6 + 4 + 1 unequal charges on the sphere S³ with the Yukawa repulsion exp(−2r)/r

11 classical particles lie on the unit sphere in ℝ⁴: 6 of kind A with charge q = 1, 4 of kind B with charge q = 6 and 1 of kind C with charge q = 10. A pair at chord distance r has the energy qq′ times exp(−2r)/r. Enclose the lowest total energy E₀.

Bounds are rounded outwards (lower ones down, upper ones up). Unless stated otherwise, gaps come from the printed bounds, and shares of the gap are rounded so that they add up.

Write exp(−2r)/r as f(t), with t = x·y = 1 − r²/2. The zonal polynomials of S³ are P₁ = t, P₂ = (4t² − 1)/3, P₃ = 2t³ − t, P₄ = (16t⁴ − 12t² + 1)/5, … By the addition theorem, Σ_ij z_i z_j P_k(t_ij) ≥ 0 for any weights z.

First take z = q. Then any h = Σ c_k P_k ≤ f with c₁, c₂, … ≥ 0 gives E₀ ≥ [1600c₀ − 250h(1)]/2, as Σq = 40 and Σq² = 250. That is the Delsarte–Yudin problem for M = 32/5 ≈ 6.4 equal particles. If their low multipoles vanished, a particle's partners would have Σ t^j = M⟨t^j⟩ − 1, with the uniform average ⟨t^j⟩, that is −1, 0.6, −1, … The best h of degree m touches f at the nodes t of their Gauss or Radau rule, with weights w, and proves 125 Σ w f. The table uses the unrounded t and w.
m | t (w) | f(t) | lower bound
1 | −5/27 (5.4) | 0.02988 | 20.16
2 | −1 (0.56), −1/11 (4.84) | 0.009158, 0.03529 | 21.98

A single h touches f at the same t for all pairs, whatever their charges. Instead give pairs of the kinds a and b their own h_ab = c_ab + Σ G_k[a, b] P_k ≤ f. If the matrices G_k are positive semidefinite, each multipole term T_k = ½ Σ_ij q_i q_j G_k[a_i, a_j] P_k(t_ij) is nonnegative, and E is a constant plus Σ_pairs qq′(f − h_ab) + Σ T_k. A certificate of degree 3, checked in interval arithmetic, is
h_AA = 0.074318 + 0.17661 P₁ + 0.18189 P₂ + 0.12237 P₃
h_AB = 0.06727 + 0.11514 P₁ + 0.08116 P₂ + 0.02495 P₃
h_AC = 0.058176 + 0.09168 P₁ + 0.04956 P₂ + 0.0069 P₃
h_BB = 0.053299 + 0.07527 P₁ + 0.03622 P₂ + 0.0051 P₃
h_BC = 0.046961 + 0.05989 P₁ + 0.02211 P₂ + 0.00141 P₃
The lone C has no pair of its own, and G_k[C, C] = 0.04767, 0.01351, 0.00039. The G_k pass an exact positivity test, with determinants 3.0×10⁻¹⁰, 4.3×10⁻¹², 2.6×10⁻¹³. The constant is qq′c_ab for each pair, less ½q² Σ_k G_k[a, a] for each particle:
E₀ ≥ 15 × 0.074318 + 144 × 0.06727 + 60 × 0.058176 + 216 × 0.053299 + 240 × 0.046961 − 3 × 0.48087 − 72 × 0.11659 − 50 × 0.06157 = 24.159844.

Semidefinite programs give the best certificates. The middle columns are the dual optimum's nearest shell with at least 0.05 partners, as t (partners), and are uncertified.
degree | A around A | A around B | A around C | B around B | B around C | lower bound | seconds
1 | 0.091 (5) | −0.041 (6) | −0.133 (6) | −0.186 (3) | −0.287 (4) | 20.76 | 0.1
2 | 0.37 (5) | 0.16 (4.52) | 0.011 (5.12) | −0.105 (2.87) | −0.286 (4) | 23.516 | 0.2
3 | 0.576 (1.86) | 0.203 (5.13) | 0.054 (4.59) | −0.134 (2.62) | −0.257 (4) | 24.163 | 0.2
4 | 0.571 (1.79) | 0.215 (4.99) | 0.095 (4.31) | −0.134 (2.62) | −0.258 (4) | 24.274 | 0.3
7 | 0.571 (1.45) | 0.233 (4.62) | 0.09 (5.65) | −0.131 (2.82) | −0.268 (3.61) | 24.323 | 0.6
14 | 0.571 (1.45) | 0.233 (4.62) | 0.09 (5.64) | −0.131 (2.82) | −0.268 (3.61) | 24.323 | 1.0

The best of 800 numerical descents has its nearest pairs in these ranges (up to four in a row).
pairs | t (partners) | energy of all such pairs
A around A | 0.56 (2), 0.4 (1), −0.33 (2) | 1.424
A around B | 0.3 (0.75), 0.23 (1.5), 0.16 to 0.15 (1.5), −0.66 (1.5) | 6.567
A around C | 0.15 (3), 0.04 (3) | 3.057
B around B | −0.09 (3) | 7.650
B around C | −0.21 (3), −0.83 (1) | 5.803
So 24.323 ≤ E₀ ≤ 24.501. Relative to the upper bound, the gap is 10% with a single h of degree 2, and with matrices 15% at degree 1, 4.0% at 2, 1.4% at 3, 0.93% at 4, 0.73% at 7 and 0.73% at 14.

From unrounded values, the last gap comes from T₅ (26%), f − h on BC pairs (19%), f − h on AB pairs (13%), T₄ (12%) and other terms, each no larger (30% in all). In the degree-14 certificate, the top eigenvectors of G₁, G₂, …, times the charges, weight a C 5.03, 2.68, 0.35, −1.19, −1.76 times as much as an A, against the charge ratio 10.